Solvable potentials from below for a well with exponential walls

(a) A particle on the line has H = −d²/dx² + V with V = (1/4)e^(−2x) + 9e^x + (1/4)e^(2x) (ħ²/2m = 1). E₀ < E₁ < … are its levels. Bound the first levels from below, each by its own solvable potential, and enclose the spacing E₁ − E₀.
(b) As in (a), with V = (1/4)e^(−2x) + 9e^x + 9e^(2x).

Bounds are rounded outwards (lower ones down, upper ones up). Percentages and bounds on E₁ − E₀ come from the rounded numbers as printed.

(a) Put y = e^(−x) > 0, so that y′ = −y and V = y²/4 + 9/y + 1/(4y²).

By the min–max principle, V ≥ V₀ + C everywhere puts each level at least C above the matching level of V₀. The best V₀ can differ for each n.

Level n = 0. The Morse potential V₀ = y²/4 − 3y/2 has levels eₙ = −(1 − n)² for n < 1, and a continuum from 0. Since
  y²(V − V₀ − 22/3) = 3y³/2 − 22y²/3 + 9y + 1/4 = (3/2)y(y − 22/9)² + y/27 + 1/4 ≥ 0
min–max gives E₀ ≥ −1 + 22/3 = 19/3.

Level n = 1. The Morse potential V₀ = y²/4 − 5y/2 has levels eₙ = −(2 − n)² for n < 2, and a continuum from 0. Since
  y²(V − V₀ − 47/5) = 5y³/2 − 47y²/5 + 9y + 1/4 = (5/2)y(y − 47/25)² + 41y/250 + 1/4 ≥ 0
min–max gives E₁ ≥ −1 + 47/5 = 42/5.

Level n = 2. The Morse potential V₀ = y²/4 − 7y/2 has levels eₙ = −(3 − n)² for n < 3, and a continuum from 0. Since
  y²(V − V₀ − 56/5) = 7y³/2 − 56y²/5 + 9y + 1/4 = (7/2)y(y − 8/5)² + y/25 + 1/4 ≥ 0
min–max gives E₂ ≥ −1 + 56/5 = 51/5.

Upper bounds. The eigenvalues of H on any two-dimensional subspace, its Ritz values, lie above E₀ and E₁ in turn. Take φ = y^(5/2) e^(−y) and the orthogonal χ = (y − 5/2)φ. Matrix elements are taken as (g, Hh) = ∫(g′h′ + Vgh). Averaging over the normalized φ², ⟨yⁿ⁺¹⟩/⟨yⁿ⟩ = (n + 5)/2, so ⟨1/y²⟩ = 1/3, ⟨1/y⟩ = 1/2, ⟨y⟩ = 5/2, ⟨y²⟩ = 15/2, ⟨y³⟩ = 105/4 and ⟨y⁴⟩ = 105. Then
  (φ, Hφ) = ⟨5y²/4 − 5y + 25/4 + 9/y + 1/(4y²)⟩ = 75/8 − 25/2 + 25/4 + 9/2 + 1/12 = 185/24
  (φ, Hχ) = ⟨5y³/4 − 73y²/8 + 85y/4 − 53/8 − 89/(4y) − 5/(8y²)⟩ = 525/16 − 1095/16 + 425/8 − 53/8 − 89/8 − 5/24 = −11/24
  (χ, Hχ) = ⟨5y⁴/4 − 53y³/4 + 801y²/16 − 66y − 91/16 + 55/y + 25/(16y²)⟩ = 525/4 − 5565/16 + 12015/32 − 165 − 91/16 + 55/2 + 25/48 = 1559/96
  ‖χ‖² = ⟨y² − 5y + 25/4⟩ = 15/2 − 25/2 + 25/4 = 5/4
The Ritz values solve (E − 185/24)(E − 1559/120) = 121/720, so E₀ ≤ 207/20 − √((317/120)² + 121/720) < 7.7 and E₁ ≤ 207/20 + √((317/120)² + 121/720) < 13.1.

So 6.3 ≤ E₀ ≤ 7.7 and 8.4 ≤ E₁ ≤ 13.1, which gives 0.7 ≤ E₁ − E₀ ≤ 6.8. Numerically (not certified) the levels are 7.59, 12.55 and 17.88, so the lower bounds 6.3, 8.4 and 10.2 miss by 26%, 84% and 155% of the first spacing.

(b) Put y = e^(−x) > 0, so that y′ = −y and V = y²/4 + 9/y + 9/y².

Level n = 0. The Morse potential V₀ = y²/4 − 2y has levels eₙ = −(3/2 − n)² for n < 3/2, and a continuum from 0. Since
  y²(V − V₀ − 79/8) = 2y³ − 79y²/8 + 9y + 9 = (y − 11/4)²(2y + 9/8) + y/16 + 63/128 ≥ 0
min–max gives E₀ ≥ −9/4 + 79/8 = 61/8.

Level n = 1. The Morse potential V₀ = y²/4 − 5y/2 has levels eₙ = −(2 − n)² for n < 2, and a continuum from 0. Since
  y²(V − V₀ − 67/6) = 5y³/2 − 67y²/6 + 9y + 9 = (y − 5/2)²(5y/2 + 4/3) + y/24 + 2/3 ≥ 0
min–max gives E₁ ≥ −1 + 67/6 = 61/6.

Level n = 2. The Morse potential V₀ = y²/4 − 7y/2 has levels eₙ = −(3 − n)² for n < 3, and a continuum from 0. Since
  y²(V − V₀ − 51/4) = 7y³/2 − 51y²/4 + 9y + 9 = (y − 2)²(7y/2 + 5/4) + 4 ≥ 0
min–max gives E₂ ≥ −1 + 51/4 = 47/4.

Upper bounds. Take φ = y³ e^(−y) and the orthogonal χ = (y − 3)φ. Averaging over the normalized φ², ⟨yⁿ⁺¹⟩/⟨yⁿ⟩ = (n + 6)/2, so ⟨1/y²⟩ = 1/5, ⟨1/y⟩ = 2/5, ⟨y⟩ = 3, ⟨y²⟩ = 21/2, ⟨y³⟩ = 42 and ⟨y⁴⟩ = 189. Then
  (φ, Hφ) = ⟨5y²/4 − 6y + 9 + 9/y + 9/y²⟩ = 105/8 − 18 + 9 + 18/5 + 9/5 = 381/40
  (φ, Hχ) = ⟨5y³/4 − 43y²/4 + 30y − 18 − 18/y − 27/y²⟩ = 105/2 − 903/8 + 90 − 18 − 36/5 − 27/5 = −39/40
  (χ, Hχ) = ⟨5y⁴/4 − 31y³/2 + 277y²/4 − 117y + 36 + 27/y + 81/y²⟩ = 945/4 − 651 + 5817/8 − 351 + 36 + 54/5 + 81/5 = 195/8
  ‖χ‖² = ⟨y² − 6y + 9⟩ = 21/2 − 18 + 9 = 3/2
The Ritz values solve (E − 381/40)(E − 65/4) = 507/800, so E₀ ≤ 1031/80 − √((269/80)² + 507/800) < 9.5 and E₁ ≤ 1031/80 + √((269/80)² + 507/800) < 16.4.

So 7.6 ≤ E₀ ≤ 9.5 and 10.1 ≤ E₁ ≤ 16.4, which gives 0.6 ≤ E₁ − E₀ ≤ 8.8. Numerically (not certified) the levels are 9.28, 15.68 and 22.72, so the lower bounds 7.6, 10.1 and 11.7 miss by 26%, 87% and 172% of the first spacing.